Casimir bounds for a Heisenberg magnet in a field on two triangles that share a side

Site i has spin sᵢ and spin vector Sᵢ (ħ = 1). Enclose the lowest eigenvalue E₀ of
  H = S₁·S₂ + S₁·S₃ + S₂·S₃ + S₂·S₄ + S₃·S₄ − (3/2)Σᵢ Sᵢᶻ, with all spins 1/2

Bounds are rounded outwards (lower ones down, upper ones up). Percentages come from the rounded numbers as printed.

Giving each term its own lowest eigenvalue, E₀ ≥ −27/4. Larger blocks can do better, and the addition of angular momenta solves some of them.

If the spins of two groups of sites add up to p ≥ q, the scalar product of their spin vectors is at least −q(p + 1). Two groups of sites whose spins add up to p and q have, at total spin S, a scalar product of at least [S(S+1) − p(p+1) − q(q+1)]/2. When a block's field μ equals one of its allowed values of S, S(S+1)/2 − μS is least there. Allowing single bonds to take shares of the field, write H as the sum of the left sides in
  S₁·S₂ − (S₁ + S₂)ᶻ ≥ (2 − 2·(3/4))/2 − 1 = −3/4
  (1/2)S₁·S₃ ≥ −(1/2)·(1/2)·(3/2) = −3/8
  (1/2)[S₁·S₃ − (S₁ + S₃)ᶻ] ≥ (1/2)[(2 − 2·(3/4))/2 − 1] = −3/8
  S₂·S₃ ≥ −(1/2)·(3/2) = −3/4
  (1/2)S₂·S₄ ≥ −3/8
  (1/2)[S₂·S₄ − (S₂ + S₄)ᶻ] ≥ −3/8
  S₃·S₄ − (S₃ + S₄)ᶻ ≥ −3/4
The shared terms add up: −1 − 1/2 = −3/2 for S₁ᶻ, S₂ᶻ; 1/2 + 1/2 = 1 for S₁·S₃, S₂·S₄; −1/2 − 1 = −3/2 for S₃ᶻ, S₄ᶻ. So E₀ ≥ −15/4 = −3.75.

Allowing stars (a site with some of its neighbours), write H as the sum of the left sides in
  (3/5)[S₁·S₂ − (S₁ + S₂)ᶻ] ≥ (3/5)[(2 − 2·(3/4))/2 − 1] = −9/20
  (3/10)[S₁·S₃ − (S₁ + S₃)ᶻ] ≥ (3/10)[(2 − 2·(3/4))/2 − 1] = −9/40
  (3/10)[S₂·S₃ − (S₂ + S₃)ᶻ] ≥ −9/40
  (3/5)[S₂·S₄ − (S₂ + S₄)ᶻ] ≥ −9/20
  (3/10)[S₃·S₄ − (S₃ + S₄)ᶻ] ≥ −9/40
  (2/5)S₂·(S₁ + S₃ + S₄) ≥ −(2/5)·(1/2)·(5/2) = −1/2
  (2/5)[S₃·(S₁ + S₄) − (3/2)(S₁ + S₃ + S₄)ᶻ] ≥ (2/5)[(15/4 − 3/4 − 2)/2 − 9/4] = −7/10
  (3/10)S₃·(S₁ + S₂ + S₄) ≥ −(3/10)·(1/2)·(5/2) = −3/8
Here 3/5 + 2/5 = 1 for S₁·S₂, S₂·S₄; −3/5 − 3/10 − (2/5)·(3/2) = −3/2 for S₁ᶻ, S₄ᶻ; −3/5 − 3/10 − 3/5 = −3/2 for S₂ᶻ; 3/10 + 2/5 + 3/10 = 1 for S₁·S₃, S₂·S₃, S₃·S₄; −3/10 − 3/10 − 3/10 − (2/5)·(3/2) = −3/2 for S₃ᶻ. So E₀ ≥ −3.15.

Over all pairs of a group with total spin S, Σ Sᵢ·Sⱼ = [S(S+1) − Σ sᵢ(sᵢ+1)]/2. Allowing fully connected groups, write H as the sum of the left sides in
  (3/20)[S₁·S₂ − (S₁ + S₂)ᶻ] ≥ (3/20)[(2 − 2·(3/4))/2 − 1] = −9/80
  (3/20)[S₁·S₃ − (S₁ + S₃)ᶻ] ≥ −9/80
  (9/20)[S₂·S₄ − (S₂ + S₄)ᶻ] ≥ (9/20)[(2 − 2·(3/4))/2 − 1] = −27/80
  (9/20)[S₃·S₄ − (S₃ + S₄)ᶻ] ≥ −27/80
  (1/5)[S₂·(S₁ + S₄) − (3/2)(S₁ + S₂ + S₄)ᶻ] ≥ (1/5)[(15/4 − 3/4 − 2)/2 − 9/4] = −7/20
  (1/5)[S₃·(S₁ + S₄) − (3/2)(S₁ + S₃ + S₄)ᶻ] ≥ −7/20
  (1/4)[S₁·S₂ + S₁·S₃ + S₂·S₃] ≥ (1/4)(3/4 − 3·(3/4))/2 = −3/16
  (2/5)[S₁·S₂ + S₁·S₃ + S₂·S₃ − (3/2)(S₁ + S₂ + S₃)ᶻ] ≥ (2/5)[(15/4 − 3·(3/4))/2 − 9/4] = −3/5
  (7/20)[S₂·S₃ + S₂·S₄ + S₃·S₄] ≥ (7/20)(3/4 − 3·(3/4))/2 = −21/80
Here 3/20 + 1/5 + 1/4 + 2/5 = 1 for S₁·S₂, S₁·S₃; −3/20 − 3/20 − (1/5)·(3/2) − (1/5)·(3/2) − (2/5)·(3/2) = −3/2 for S₁ᶻ; −3/20 − 9/20 − (1/5)·(3/2) − (2/5)·(3/2) = −3/2 for S₂ᶻ, S₃ᶻ; 9/20 + 1/5 + 7/20 = 1 for S₂·S₄, S₃·S₄; −9/20 − 9/20 − (1/5)·(3/2) − (1/5)·(3/2) = −3/2 for S₄ᶻ; 1/4 + 2/5 + 7/20 = 1 for S₂·S₃. So E₀ ≥ −2.65.

Allowing bipartite blocks (two groups with every bond between them), write H as the sum of the left sides in
  (2/7)[S₂·(S₁ + S₄) − (3/2)(S₁ + S₂ + S₄)ᶻ] ≥ (2/7)[(15/4 − 3/4 − 2)/2 − 9/4] = −1/2
  (2/7)[S₃·(S₁ + S₄) − (3/2)(S₁ + S₃ + S₄)ᶻ] ≥ −1/2
  (3/14)[S₁·S₂ + S₁·S₃ + S₂·S₃] ≥ (3/14)(3/4 − 3·(3/4))/2 = −9/56
  (2/7)[S₁·S₂ + S₁·S₃ + S₂·S₃ − (3/2)(S₁ + S₂ + S₃)ᶻ] ≥ (2/7)[(15/4 − 3·(3/4))/2 − 9/4] = −3/7
  (3/14)[S₂·S₃ + S₂·S₄ + S₃·S₄] ≥ −9/56
  (2/7)[S₂·S₃ + S₂·S₄ + S₃·S₄ − (3/2)(S₂ + S₃ + S₄)ᶻ] ≥ −3/7
  (3/14)[(S₁ + S₄)·(S₂ + S₃) − (S₁ + S₂ + S₃ + S₄)ᶻ] ≥ (3/14)[(2 − 2·2)/2 − 1] = −3/7
Here 2/7 + 3/14 + 2/7 + 3/14 = 1 for S₁·S₂, S₂·S₄, S₁·S₃, S₃·S₄; −(2/7)·(3/2) − (2/7)·(3/2) − (2/7)·(3/2) − 3/14 = −3/2 for S₂ᶻ, S₁ᶻ, S₄ᶻ, S₃ᶻ; 3/14 + 2/7 + 3/14 + 2/7 = 1 for S₂·S₃. So E₀ ≥ −73/28 ≥ −2.6072.

For an upper bound, take the state with
  the singlet S₂·S₃ = −3/4
  S₁ᶻ = S₄ᶻ = 1/2
A bond between separate factors of the state gives ⟨Sᵢᶻ⟩⟨Sⱼᶻ⟩. This gives ⟨H⟩ = −3/4 − 3/2 = −9/4 = −2.25.

Hence −2.6072 ≤ E₀ ≤ −2.25, a gap of 16% of the trial energy's depth below the spectrum's mean (at 0). Numerically (uncertified) E₀ ≈ −2.2500, so the lower bound has all of the slack.